Testing a trial state with one node for a quartic-plus-sextic potential in two dimensions

(a) A particle in two dimensions has H = −∇² + V with V = r⁶ + r⁴/2 (ħ²/2m = 1). E₀ < E₁ < … are its levels among radial states. Here ∇²ψ = ψ″ + ψ′/r, with weight r. The state ψ = (r² − 3/4)φ with φ = e^(−r²) has as many nodes as the eigenfunction of E₁, and mean energy C. Prove or refute the claim E₁ ≤ C.
(b) As in (a), with V = r⁶ + r⁴ and ψ = (r² − 2/3)φ.
(c) As in (a), with V = r⁶ + 4r⁴, ψ = (r² − 3/5)φ and φ = e^(−3r²/2).

Bounds are rounded outwards (lower ones down, upper ones up), and C is rounded towards E₁. Gaps and percentages come from the rounded numbers as printed.

(a) The variational principle covers the trial state only if it is orthogonal to the exact lowest state. Here ψ′/φ = 7r/2 − 2r³. Averaging over the normalized φ², ⟨rⁿ⁺²⟩/⟨rⁿ⟩ = (n + 2)/4, so ⟨r²⟩ = 1/2, ⟨r⁴⟩ = 1/2, ⟨r⁶⟩ = 3/4, ⟨r⁸⟩ = 3/2 and ⟨r¹⁰⟩ = 15/4. Then
  norm = ⟨r⁴ − 3r²/2 + 9/16⟩ = 1/2 − 3/4 + 9/16 = 5/16
  kinetic = ⟨4r⁶ − 14r⁴ + 49r²/4⟩ = 3 − 7 + 49/8 = 17/8
  potential = ⟨r¹⁰ − r⁸ − 3r⁶/16 + 9r⁴/32⟩ = 15/4 − 3/2 − 9/64 + 9/64 = 9/4
so C = (17/8 + 9/4)/(5/16) = 14.

The harmonic potential V₀ = 25r²/4 has levels eₙ = (5/2)(4n + 2). Since
  V − V₀ + 31/6 = r⁶ + r⁴/2 − 25r²/4 + 31/6 = r²(r² − 3/2)² + (7/2)(r² − 17/14)² + 1/168 ≥ 0
min–max gives E₁ ≥ 15 − 31/6 = 59/6.

A second Ritz value is always an upper bound. Take φ = e^(−3r²/2) and the orthogonal χ = (r² − 1/3)φ. Matrix elements are taken as (g, Hh) = ∫(g′h′ + Vgh). Averaging over the normalized φ², ⟨rⁿ⁺²⟩/⟨rⁿ⟩ = (n + 2)/6, so ⟨r²⟩ = 1/3, ⟨r⁴⟩ = 2/9, ⟨r⁶⟩ = 2/9, ⟨r⁸⟩ = 8/27 and ⟨r¹⁰⟩ = 40/81. Then
  (φ, Hφ) = ⟨r⁶ + r⁴/2 + 9r²⟩ = 2/9 + 1/9 + 3 = 10/3
  (φ, Hχ) = ⟨r⁸ + r⁶/6 + 53r⁴/6 − 9r²⟩ = 8/27 + 1/27 + 53/27 − 3 = −19/27
  (χ, Hχ) = ⟨r¹⁰ − r⁸/6 + 79r⁶/9 − 323r⁴/18 + 9r²⟩ = 40/81 − 4/81 + 158/81 − 323/81 + 3 = 38/27
  ‖χ‖² = ⟨r⁴ − 2r²/3 + 1/9⟩ = 2/9 − 2/9 + 1/9 = 1/9
The Ritz values solve (E − 10/3)(E − 38/3) = 361/81, so E₀ ≤ 8 − √((14/3)² + 361/81) = 8 − 5√85/9 < 2.88 and E₁ ≤ 8 + √((14/3)² + 361/81) = 8 + 5√85/9 < 13.13. That is less than C, so the claim is true here.

So 9.83 ≤ E₁ ≤ 13.13, a gap of 33% of the spacing E₁ − E₀ (9.86). Numerically (uncertified) E₁ ≈ 12.711. On the same scale the lower bound misses it by 29%, and the upper by 4.2%.

(b) Here ψ′/φ = 10r/3 − 2r³. Averaging over the normalized φ², ⟨rⁿ⁺²⟩/⟨rⁿ⟩ = (n + 2)/4, so ⟨r²⟩ = 1/2, ⟨r⁴⟩ = 1/2, ⟨r⁶⟩ = 3/4, ⟨r⁸⟩ = 3/2 and ⟨r¹⁰⟩ = 15/4. Then
  norm = ⟨r⁴ − 4r²/3 + 4/9⟩ = 1/2 − 2/3 + 4/9 = 5/18
  kinetic = ⟨4r⁶ − 40r⁴/3 + 100r²/9⟩ = 3 − 20/3 + 50/9 = 17/9
  potential = ⟨r¹⁰ − r⁸/3 − 8r⁶/9 + 4r⁴/9⟩ = 15/4 − 1/2 − 2/3 + 2/9 = 101/36
so C = (17/9 + 101/36)/(5/18) = 169/10 = 16.9.

The harmonic potential V₀ = 25r²/4 has levels eₙ = (5/2)(4n + 2). Since
  V − V₀ + 22/5 = r⁶ + r⁴ − 25r²/4 + 22/5 = r²(r² − 1)² + 3(r² − 29/24)² + 19/960 ≥ 0
min–max gives E₁ ≥ 15 − 22/5 = 53/5.

Take φ = e^(−3r²/2) and the orthogonal χ = (r² − 1/3)φ. Averaging over the normalized φ², ⟨rⁿ⁺²⟩/⟨rⁿ⟩ = (n + 2)/6, so ⟨r²⟩ = 1/3, ⟨r⁴⟩ = 2/9, ⟨r⁶⟩ = 2/9, ⟨r⁸⟩ = 8/27 and ⟨r¹⁰⟩ = 40/81. Then
  (φ, Hφ) = ⟨r⁶ + r⁴ + 9r²⟩ = 2/9 + 2/9 + 3 = 31/9
  (φ, Hχ) = ⟨r⁸ + 2r⁶/3 + 26r⁴/3 − 9r²⟩ = 8/27 + 4/27 + 52/27 − 3 = −17/27
  (χ, Hχ) = ⟨r¹⁰ + r⁸/3 + 76r⁶/9 − 161r⁴/9 + 9r²⟩ = 40/81 + 8/81 + 152/81 − 322/81 + 3 = 121/81
  ‖χ‖² = ⟨r⁴ − 2r²/3 + 1/9⟩ = 2/9 − 2/9 + 1/9 = 1/9
The Ritz values solve (E − 31/9)(E − 121/9) = 289/81, so E₀ ≤ 76/9 − √(5² + 289/81) = 76/9 − √2314/9 < 3.1 and E₁ ≤ 76/9 + √(5² + 289/81) = 76/9 + √2314/9 < 13.8. That is less than C, so the claim is true here.

So 10.6 ≤ E₁ ≤ 13.8, a gap of 31% of the spacing E₁ − E₀ (10.4). Numerically (uncertified) E₁ ≈ 13.42. On the same scale the lower bound misses it by 27%, and the upper by 3.7%.

(c) Here ψ′/φ = 19r/5 − 3r³. Averaging over the normalized φ², ⟨rⁿ⁺²⟩/⟨rⁿ⟩ = (n + 2)/6, so ⟨r²⟩ = 1/3, ⟨r⁴⟩ = 2/9, ⟨r⁶⟩ = 2/9, ⟨r⁸⟩ = 8/27 and ⟨r¹⁰⟩ = 40/81. Then
  norm = ⟨r⁴ − 6r²/5 + 9/25⟩ = 2/9 − 2/5 + 9/25 = 41/225
  kinetic = ⟨9r⁶ − 114r⁴/5 + 361r²/25⟩ = 2 − 76/15 + 361/75 = 131/75
  potential = ⟨r¹⁰ + 14r⁸/5 − 111r⁶/25 + 36r⁴/25⟩ = 40/81 + 112/135 − 74/75 + 8/25 = 266/405
so C = (131/75 + 266/405)/(41/225) = 4867/369 < 13.19.

The harmonic potential V₀ = 9r² has levels eₙ = 3(4n + 2). Since
  V − V₀ + 25/6 = r⁶ + 4r⁴ − 9r² + 25/6 = r²(r² − 1)² + 6(r² − 5/6)² ≥ 0
min–max gives E₁ ≥ 18 − 25/6 = 83/6. That exceeds C, so the claim is false.

Take φ = e^(−7r²/4) and the orthogonal χ = (r² − 2/7)φ. Averaging over the normalized φ², ⟨rⁿ⁺²⟩/⟨rⁿ⟩ = (n + 2)/7, so ⟨r²⟩ = 2/7, ⟨r⁴⟩ = 8/49, ⟨r⁶⟩ = 48/343, ⟨r⁸⟩ = 384/2401 and ⟨r¹⁰⟩ = 3840/16807. Then
  (φ, Hφ) = ⟨r⁶ + 4r⁴ + 49r²/4⟩ = 48/343 + 32/49 + 7/2 = 2945/686
  (φ, Hχ) = ⟨r⁸ + 26r⁶/7 + 311r⁴/28 − 21r²/2⟩ = 384/2401 + 1248/2401 + 622/343 − 3 = −1217/2401
  (χ, Hχ) = ⟨r¹⁰ + 24r⁸/7 + 1969r⁶/196 − 1013r⁴/49 + 9r²⟩ = 3840/16807 + 9216/16807 + 23628/16807 − 8104/2401 + 18/7 = 23174/16807
  ‖χ‖² = ⟨r⁴ − 4r²/7 + 4/49⟩ = 8/49 − 8/49 + 4/49 = 4/49
The Ritz values solve (E − 2945/686)(E − 11587/686) = 1481089/470596, so E₀ ≤ 519/49 − √((4321/686)² + 1481089/470596) < 4.05 and E₁ ≤ 519/49 + √((4321/686)² + 1481089/470596) < 17.14.

So 13.83 ≤ E₁ ≤ 17.14, a gap of 26% of the spacing E₁ − E₀ (12.8). Numerically (uncertified) E₁ ≈ 16.787. On the same scale the lower bound misses it by 23%, and the upper by 2.8%.